The ground-state spin of Fe₁₂ as an elongated pentagonal bipyramid

All 12 sites are Fe³⁺ (s = 5/2). H = Σ J Sᵢ·Sⱼ over 25 bonds (model values, cm⁻¹):
J = 50 on the path 1–2–…–5, the path 6–7–…–10, 1–5, 1–6, 1–11, 2–7, 2–11, 3–8, 3–11, 4–9, 4–11, 5–10, 5–11, 6–10, 6–12, 7–12, 8–12, 9–12, 10–12
Without diagonalizing, which total spin from 0 to 30 has the least energy E(S)? M is the total Sᶻ.

Bounds, including those in the coupled state's steps, are rounded outwards (lower ones down, upper ones up). Differences and the percentage come from the printed bounds.

Lieb–Mattis fails on the loop 1–2–11–1, with its 3 antiferromagnetic bonds. A best collinear state turns 3, 5, 6, 7, 9, 11 down and frustrates 1–2, 3–11, 5–11, 6–7, 8–12, 10–12, for an energy −7812.5 + 2×1875 = −4062.5 and |M| = 0.

S(A) sums the spins on the sites A, and a ⊗ b → c gives the sizes of two spins and of their sum. In a coupled state Sᵢ acts as gᵢS(A) (projection theorem), with g = 1 at first. Joining A to B adds the energy K times the product S(A)·S(B), where K = Σ J gᵢgⱼ over the bonds between them:
  Align S(1,7) to 5: g = 1/2.
  Align S(2,6) to 5: g = 1/2.
  Align S(4,8,11) to 15/2: g = 1/3, inner bonds 50×6.25 = 312.5.
  Align S(5,9,12) to 15/2: g = 1/3, inner bonds 50×6.25 = 312.5.
  S(5,9,12) with S₁₀, 15/2 ⊗ 5/2 → 5: product (30 − 63.75 − 8.75)/2 = −21.25, K = 3×50×(1/3) = 50, energy −1062.5; g scales by (63.75 − 21.25)/30 = 17/12 and −5/12.
  S₃ with S(4,8,11), 5/2 ⊗ 15/2 → 5: product (30 − 8.75 − 63.75)/2 = −21.25, K = 3×50×(1/3) = 50, energy −1062.5; g scales by (8.75 − 21.25)/30 = −5/12 and 17/12.
  S(3,4,8,11) with S(5,9,10,12), 5 ⊗ 5 → 1: product (2 − 30 − 30)/2 = −29, K = 5×50×(17/36)×(17/36) = 36125/648, energy < −1616.70; g scales by 1/2 and 1/2.
  S(2,6) with S(3,4,5,8…12), 5 ⊗ 1 → 6: product (42 − 30 − 2)/2 = 5, K = 2×50×(−5/24)×(1/2) + 2×50×(17/72)×(1/2) = 25/18, energy 125/18; g scales by (30 + 5)/42 = 5/6 and 1/6.
  S(1,7) with S(2…6,8…12), 5 ⊗ 6 → 1: product (2 − 30 − 42)/2 = −35, K = 4×50×(5/12)×(1/2) + 4×50×(17/432)×(1/2) = 4925/108, energy < −1596.06.
So min E ≤ 2×312.5 − 2×1062.5 − 1616.70 + 125/18 − 1596.06 < −4705.8, with S = 1. A matrix-product state certifies E(0) ≤ −5147.7. Any sector with a lower bound above that is out.

Split H − (1000/3)M into solvable pieces and their symmetry images, whose minima add up to a lower bound. M′ is a piece's own M:
  (25/2) S(1,2,11)² − (200/3)M′ is least at spin 5/2: (25/2)×(35/4) − (200/3)×(5/2) = −1375/24 [10 images]
  25 S(1,7)·S(2,6) − 100M′ is least at 5 ⊗ 5 → 3: 25×(−24) − 100×3 = −900; likewise S(1,10)·S(5,6), S(2,8)·S(3,7), S(3,9)·S(4,8) and S(4,10)·S(5,9)
Bonds in several pieces get their full J: 2×25 = 50 on 1–2, 1–6, 1–11 (and bonds equivalent by symmetry). The pieces' fields total 2×100 + 2×200/3 = 1000/3 on 1…10; 5×200/3 = 1000/3 on 11, 12. Subtract the squares' s(s+1) terms, 13125/4. The sum is −10×1375/24 − 5×900 − 13125/4 = −50125/6, so at M = S, E(S) ≥ −50125/6 + (1000/3)S. That reaches −5147.7 at S ≈ 9.62, and excludes S ≥ 10.

A moment bound minimizes ⟨H⟩ requiring only ⟨O†O⟩ ≥ 0 for spin polynomials O of a given degree (at degree 3, scalars and vectors on connected sites), and that S² acts as S(S+1) in the moments used. Optimality adds two facts about a sector's lowest state: ⟨[H, Sᵢ·Sⱼ×Sₖ]⟩ = 0, and ⟨[O, [H, O]]⟩ ≥ 0 for O = Σ c Sᵢ·Sⱼ. Certified bounds on E(S) (costs are for S = 0), with a dash where one wasn't run:
S | multiplets | degree 1 (8 moments, <0.1 s) ≥ | degree 2 (155, 0.1 s) ≥ | + optimality (155, 0.3 s) ≥ | + degree 3 (1203, 3 s) ≥ | trial ≤
0 | 1,949,156 | −6331.6 | −5323.0 | −5298.9 | −5222.9 | −5147.7
1 | 5,696,691 | −6304.3 | −5295.0 | −5271.8 | −5199.5 | −5116.8
2 | 9,010,561 | −6249.6 | −5238.6 | −5216.0 | −5146.5 | –
3 | 1.2×10⁷ | −6167.6 | −5153.7 | −5131.1 | – | –
4 | 1.3×10⁷ | −6058.3 | −5040.3 | – | – | –
5 | 1.4×10⁷ | −5921.6 | −4898.4 | – | – | –
6 | 1.5×10⁷ | −5757.6 | −4728.2 | – | – | –
7 | 1.4×10⁷ | −5566.2 | −4530.0 | – | – | –
8 | 1.3×10⁷ | −5347.6 | −4303.9 | – | – | –
9 | 1.1×10⁷ | −5101.6 | – | – | – | –
The spins not listed are already excluded.

Degree 1 removes S = 9; degree 2 removes S = 4 to 8; optimality removes S = 3; degree 3 removes S = 2. E(0) is enclosed to 75.2 cm⁻¹ (1.5% of 5147.7). The bounds don't decide between S = 0 and 1. The trial energy for S = 1 is 30.9 cm⁻¹ above that for 0, and E(1) is enclosed to 82.7.

Uncertified, symmetrized ⟨Sᵢ·Sⱼ⟩ at S = 0 in the last relaxation (trial state in brackets), for one bond of each symmetry class: −4.65 (−4.69) on 1–2, −7.16 (−6.85) on 1–6, −2.22 (−2.19) on 1–11.